Is there a gap in a qubit chain with the moves 001 ↔ 010 ↔ 100 and 101 ↔ 110?

Each site of an infinite chain has the states |0⟩, |1⟩, and H = Σhᵢ, where hᵢ acts on 3 consecutive sites as P₁ + P₂ + 2P₃, with orthogonal projectors on
P₁: |001⟩ − |010⟩ + 2|100⟩
P₂: |101⟩ − 2|110⟩
P₃: the span of |011⟩, |111⟩
Bound Δ, the infimum of the positive spectrum over all finite defects and domain walls between zero-energy states.

All bounds are rounded outwards (lower ones down, upper ones up). The percentage width comes from the printed bounds, as does the percentage after “at least”, which is rounded down.

The moves conserve the count N(1). Up to period 3, the repeating pattern on which no term acts is 0.

Upper bounds. H maps a finite defect in such patterns only to other shapes and positions of it, and any positive level among these is at least Δ (z is the Bloch phase per step, tried at ±1). A search of hundreds of defects for low levels gave these examples:
- …000 1 000… only hops, in steps of 1. On it 6H = 6 − 3z − 3z⁻¹ + 2z² + 2z⁻². At z = 1 this is 2/3.
- …000 11 000… reaches more than 1000 shapes. Keeping 3, 10, 40, 200, 1000 of them, always adding the narrowest neighbour (widths up to 4, 11, 41, 201, 1001), and minimizing ⟨H²⟩/⟨H⟩, which ignores zero modes, gives Δ ≤ 0.795, 0.358, 0.293, 0.291, 0.291, the last at z = 1.

On 4 sites, h₁+h₂ splits the strings on which it acts into connected classes:
0001 0010 0100 1000: [[1,−1,2,0], [−1,2,−3,2], [2,−3,5,−2], [0,2,−2,4]]/6, eigenvalues 0 (×2), 1/2, 3/2
0011 0101 0110 1001 1010 1100: [[65,−5,0,10,0,0], [−5,11,−12,−10,0,0], [0,−12,84,0,0,0], [10,−10,0,25,−5,10], [0,0,0,−5,11,−22], [0,0,0,10,−22,44]]/30, characteristic polynomial x(180x⁵ − 1440x⁴ + 4156x³ − 5124x² + 2383x − 230), eigenvalues 0, 0.128, 0.786, 1.92, 2.29, …
0111 (and 1 more with this spectrum): 4
1011 1101 1110: [[11,−2,0], [−2,5,−2], [0,−2,14]]/5, characteristic polynomial 25x³ − 150x² + 271x − 134, eigenvalues 0.805, 2.30, 2.90

On 5 sites, h₁+h₂+h₃ has these classes:
00001 00010 00100 01000 10000: [[1,−1,2,0,0], [−1,2,−3,2,0], [2,−3,6,−3,2], [0,2,−3,5,−2], [0,0,2,−2,4]]/6, characteristic polynomial x²(3x − 2)(6x² − 14x + 5), eigenvalues 0 (×2), (7 − √19)/6, 2/3, (7 + √19)/6
the 10 strings connected to 00011: eigenvalues 0.106, 0.179, 0.275, 0.653, …
the 10 strings connected to 00111: eigenvalues 0.132, 0.894, 1.76, 2.10, …
01111 (and 1 more with this spectrum): 6
10111 11011 11101 11110: [[21,−2,0,0], [−2,15,−2,0], [0,−2,15,−2], [0,0,−2,24]]/5, characteristic polynomial 25x⁴ − 375x³ + 2067x² − 4953x + 4348, eigenvalues 2.52, 3.26, 4.33, 4.89

Lower bounds. Let εₘ be the least nonzero level of m consecutive terms with open ends. Terms more than 2 apart commute, so their products are ≥ 0, and ‖h‖ ≤ 2. Squaring the block and adding its translates, as Knabe did, then gives Δ ≥ (mεₘ − 2² × 2)/(m − 2), which no length below makes positive. More flexibly, a semidefinite program makes Σᵢⱼhᵢhⱼ/(m − |i − j|) − γΣhᵢ/m + Y⊗1 − 1⊗Y ≥ 0 on the block, where Y acts on the excited states of m − 1 terms, within each class of strings that they connect. Over all translates Y cancels and only distant products are missing, so H² ≥ γH and Δ ≥ γ.
m | largest matrix | εₘ ≥ | in the class of | unknowns in Y | γ | seconds
3 | 10 | 0.1064 | 00011 | 26 | fails (≈ −0.71) | 0.02
4 | 20 | 0.0965 | 000011 | 128 | 0.145 | 0.05
5 | 35 | 0.0942 | 0000011 | 477 | 0.145 | 0.1
6 | 70 | 0.0922 | 00000011 | 1760 | 0.145 | 1
7 | 126 | 0.0900 | 000000011 | 6540 | 0.145 | 42
8 | 252 | 0.0894 | 0000000011 | – | not run | 0.08

What mattered at m = 6. Each version of that inequality is limited by a worst block state (uncertified), whose products at distance 0, 1, … add up to about the best γ, in units of its energy. With Y = 0 it has <1, 4, 3, 47, 25, 21% of its energy on successive terms, whereas Y forces equal shares.
version | % of its energy in the leading parts of h | products by distance | γ
Y = 0 | P₃: 43, P₁: 32, P₂: 25 | 1.430, −0.713, −1.014, 0.026, 0.002, 0.0002 | none
no products beyond distance 2 | P₁: 79, P₃: 13, P₂: 8 | 1.1327, −0.5444, −0.5062 | 0.0821
full | P₁: 100 | 1.000, −0.375, −0.479, ≈0, ≈0, ≈0 | 0.145

So 0.145 ≤ Δ ≤ 0.291, a width of 50% of the upper bound. The level ε₈ ≤ 0.0895, with <1, 1, 1, 3, 6, 14, 37, 38% of its energy on successive terms, lies at least 38% below Δ: the ends put it inside the bulk gap.